Anisotropic two-photon Rabi model with a Kerr term: fourth level of a sector

A doublet (σz = ±1, σ₊ = σ₋† = |↑⟩⟨↓|) couples to an untruncated oscillator a. In units of a's quantum,
H = a†a + 0.5σz + 0.1a†²a² + 0.6(a²σ₊ + a†²σ₋) + 0.4(a†²σ₊ + a²σ₋).
Enclose the fourth-lowest eigenvalue E among the states that H connects to |0,↓⟩ (no quanta).

Bounds are rounded outwards (lower ones down, upper ones up). Gaps come from the printed numbers.

a²σ₊ annihilates |0,↓⟩, and a†²σ₊ and a†²σ₋ alternately generate |0,↓⟩, |2,↑⟩, |4,↓⟩, |6,↑⟩, |8,↓⟩, …. In this chain d(n) = ⟨n|H|n⟩ and β(n) = ⟨n−1|H|n⟩², counting sites from 0.
|4j,↓⟩: d(2j) = 4j − 0.5 + 0.1(4j)(4j−1) = 1.6j² + 3.6j − 0.5, β(2j) = 0.36(4j)(4j−1).
|4j+2,↑⟩: d(2j+1) = (4j+2) + 0.5 + 0.1(4j+2)(4j+1) = 1.6j² + 5.2j + 2.7, β(2j+1) = 0.16(4j+2)(4j+1).
Thus d = −0.5, 2.7, 4.7, 9.5, 13.1, 19.5, 24.7, 32.7, … and β = 0, 0.32, 4.32, 4.8, 20.16, 14.4, 47.52, 29.12, ….

For any weight q > 0, a link can lower the energy by at most qψ(n)² + (β/q)ψ(n−1)², by a completed square. So H ≥ diag R, with R(n) = d(n) − q(n) − β(n+1)/q(n+1) and q(0) = 0. For the tail, q(2j) = 1.2(4j) and q(2j+1) = 0.8(4j+2) give
R(2j) = 1.6j² + 3.6j − 0.5 − 1.2(4j) − 0.2(4j+1) = 1.6j² − 2j − 0.7,
R(2j+1) = 1.6j² + 5.2j + 2.7 − 0.8(4j+2) − 0.3(4j+3) = 1.6j² + 0.8j + 0.2.
Beyond site 8, R(n) ≥ R(9) = 29 ≥ x = 7.38, so there the pivots of H − x, eliminated inwards by p(n) = d(n) − x − β(n+1)/p(n+1), are at least q(n). From q(9) = 14.4, rounding down:
p(8): 32.12 − 48.96/14.4 → 28.72
p(7): 25.32 − 86.4/28.72 → 22.311
p(6): 17.32 − 29.12/22.311 → 16.014
p(5): 12.12 − 47.52/16.014 → 9.152
p(4): 5.72 − 14.4/9.152 → 4.146
p(3): 2.12 − 20.16/4.146 → −2.743
p(2): −2.68 + 4.8/2.743 → −0.931
p(1): −4.68 + 4.32/0.931 → −0.04
p(0): −7.88 + 0.32/0.04 → 0.12
With three negative pivots, Sylvester's law of inertia allows at most three levels below x, so E ≥ 7.38.

Cutting the chain after site 8 can only raise each level (Ritz). At x = 7.382, rounding up:
p(8): 32.118 → 32.118
p(7): 25.318 − 86.4/32.118 → 22.628
p(6): 17.318 − 29.12/22.628 → 16.032
p(5): 12.118 − 47.52/16.032 → 9.154
p(4): 5.718 − 14.4/9.154 → 4.145
p(3): 2.118 − 20.16/4.145 → −2.745
p(2): −2.682 + 4.8/2.745 → −0.933
p(1): −4.682 + 4.32/0.933 → −0.051
p(0): −7.882 + 0.32/0.051 → −1.607
Four are negative, so E < 7.382.

Likewise, with more digits and enough sites to converge, for levels 1 to 5:
level | uncoupled | lower | upper
1 | −0.5 | −0.6319 | −0.6318
2 | 2.7 | 1.2688 | 1.2689
3 | 4.7 | 4.6585 | 4.6586
4 | 9.5 | 7.3807 | 7.3808
5 | 13.1 | 12.8695 | 12.8696
Levels 1 and 2 stay at least 1.90 apart.

Levels 3 to 5 have the mean spacing D ≈ 4.11. Each row is a separate certificate, whose pivots keep more digits than the worked ones.
last site kept | lower (pivots) | upper (chain cut there) | gap/D | time
3 | 1.70 (tail) | 10.43 | 2.1 | 4 ms
4 | 7.31 | 7.82 | 0.12 | 4 ms
6 | 7.368 | 7.391 | 0.0056 | 5 ms
7 | 7.3798 | 7.3821 | 5.6e-4 | 5 ms
9 | 7.3807931 | 7.3808016 | 2.1e-6 | 4 ms
11 | 7.380797725 | 7.380797739 | 3.4e-9 | 5 ms
(tail): set by the least R further out.

The uncertified eigenvector's largest weights are 36% on |4,↓⟩, 27% on |8,↓⟩ and 23% on |6,↑⟩, with ⟨a†a⟩ ≈ 5.77 and ⟨σz⟩ ≈ −0.293.